A moment hierarchy for spins 5/2 on a trivalent cage of 6 quadrilaterals and 5 hexagons

All 18 sites have spin s = 5/2. H = Σ J Sᵢ·Sⱼ over 27 bonds:
J = 1 on the path 1–2–…–18, 1–4, 1–6, 2–9, 3–18, 5–14, 7–12, 8–11, 10–17, 13–16, 15–18
It has 1.0×10¹⁴ states and 12 site symmetries. Enclose its ground-state energy E₀.

Bounds are rounded outwards (lower ones down, upper ones up). Gaps and percentages come from the printed bounds.

Luttinger–Tisza. The matrix J has det(x − J) = x²(x + 3)(x + 2)(x + 1)²(x − 1)²(x − 2)(x − 3)(x⁴ − 6x² + 3)². Its lowest eigenvalue is −3, so J + μ ⪰ 0 for μ = 3. Then H + ½Σ μSᵢ² is a sum of squares, and E₀ ≥ −½Σ μ s(s+1) = −½(18×3×8.75) ≥ −236.25. With s² instead, unentangled states have ⟨H⟩ ≥ −168.75.

Or split H into solvable pieces and their symmetry images, and add up the minima. S(A) sums the spins on the sites A:
  0.5 S₁·S(2,4,6) ≥ −0.5×(5/2)×(15/2 + 1) = −10.625 [6 images]
  0.5 S₂·S(1,3,9) ≥ −0.5×(5/2)×(15/2 + 1) = −10.625 [12 images]
Pairs in several pieces get their full J: 2×0.5 = 1 on 1–2, 1–4, 2–3, 2–9 (and pairs equivalent by symmetry). So E₀ ≥ −6×10.625 − 12×10.625 = −191.25. Luttinger–Tisza's optimum would make 0.5 S₁·S(2,4,6) ≈ −13.1, below its minimum.

Matrix-product states of spin 0 keeping 10, 30, 100 and 300 multiplets (38 s) certify E₀ ≤ −183.63, −185.11, −185.34 and −185.367. From below, minimize ⟨H⟩ over moments that obey ⟨O†O⟩ ≥ 0 for O in a growing span of operators, and two commutator conditions that any ground state meets. Quadratics are Sᵢ·Sⱼ, Sᵢ×Sⱼ and the symmetric traceless tensors SᵢᵃSⱼᵇ (also with i = j). Gaps are relative to the best trial energy, −185.367:
  the identity and the 18 spins, which is Luttinger–Tisza with the best μ (19 moments, <0.1 s): E₀ ≥ −236.25, gap 27%
  + quadratics on the 27 bonds (179 moments, 0.1 s): E₀ ≥ −186.61, gap 0.67%
  + quadratics on 69 pairs within distance 2 (609 moments, 0.9 s): E₀ ≥ −186.11, gap 0.40%
  + quadratics on all 153 pairs (1084 moments, 5 s): E₀ ≥ −185.70, gap 0.18%
  + ⟨[H, Sᵢ·Sⱼ×Sₖ]⟩ = 0 (1084 moments, 4 s): no gain at this precision
  + ⟨[O†, [H, O]]⟩ ≥ 0 (1084 moments, 8 s): E₀ ≥ −185.62, gap 0.14%
  + Sᵢ(Sⱼ·Sₖ) and Sᵢ·Sⱼ×Sₖ on connected sites (3221 moments, 31 s): E₀ ≥ −185.404, gap 0.020%
So −10.3003 ≤ E₀/18 ≤ −10.2981. Entanglement gains at least −168.75 + 185.367 = 16.617, and the enclosure's width, 0.037, is 0.22% of that.

The quadratics gain 50.55 in reaching −185.70. That bound falls to −189.47 (7% of the gain lost) without Sᵢ·Sⱼ, falls to −219.20 (66% of the gain lost) without Sᵢ×Sⱼ and barely changes without the tensors.

Uncertified mean ⟨Sᵢ·Sⱼ⟩ in the last relaxation (trial state in brackets), for 69 of the 153 pairs:
  distance 1: −6.88 (−6.88) on 12 pairs like 1–2, −6.94 (−6.94) on 3 pairs like 1–4, −6.89 (−6.89) on 6 pairs like 2–3, −6.78 (−6.78) on 6 pairs like 2–9
  distance 2: 6.05 (6.05) on 12 pairs like 1–3, 5.77 (5.77) on 12 pairs like 1–7, 5.87 (5.87) on 6 pairs like 2–6
  distance 3: −5.65 (−5.65) on 3 pairs like 1–8
  distance 4: 5.49 (5.50) on 6 pairs like 1–11
  distance 5: −5.47 (−5.48) on 3 pairs like 1–16
The pieces' gap of 3.2% arises as the trial state's unrounded correlations give 0.5 S₁·S(2,4,6) ≈ −10.35 against −10.625 and 0.5 S₂·S(1,3,9) ≈ −10.27 against −10.625.

With ⟨H⟩ at most the trial energy, quadratics and commutators certify that in any ground state ⟨Sᵢ·Sⱼ⟩, averaged over the 6 pairs like 2–9, is in [−6.86, −6.67], below the unentangled limit −6.25. Likewise S(S+1) ≤ 1.6, so the total spin is 0. As no loop is frustrated, Lieb–Mattis agrees.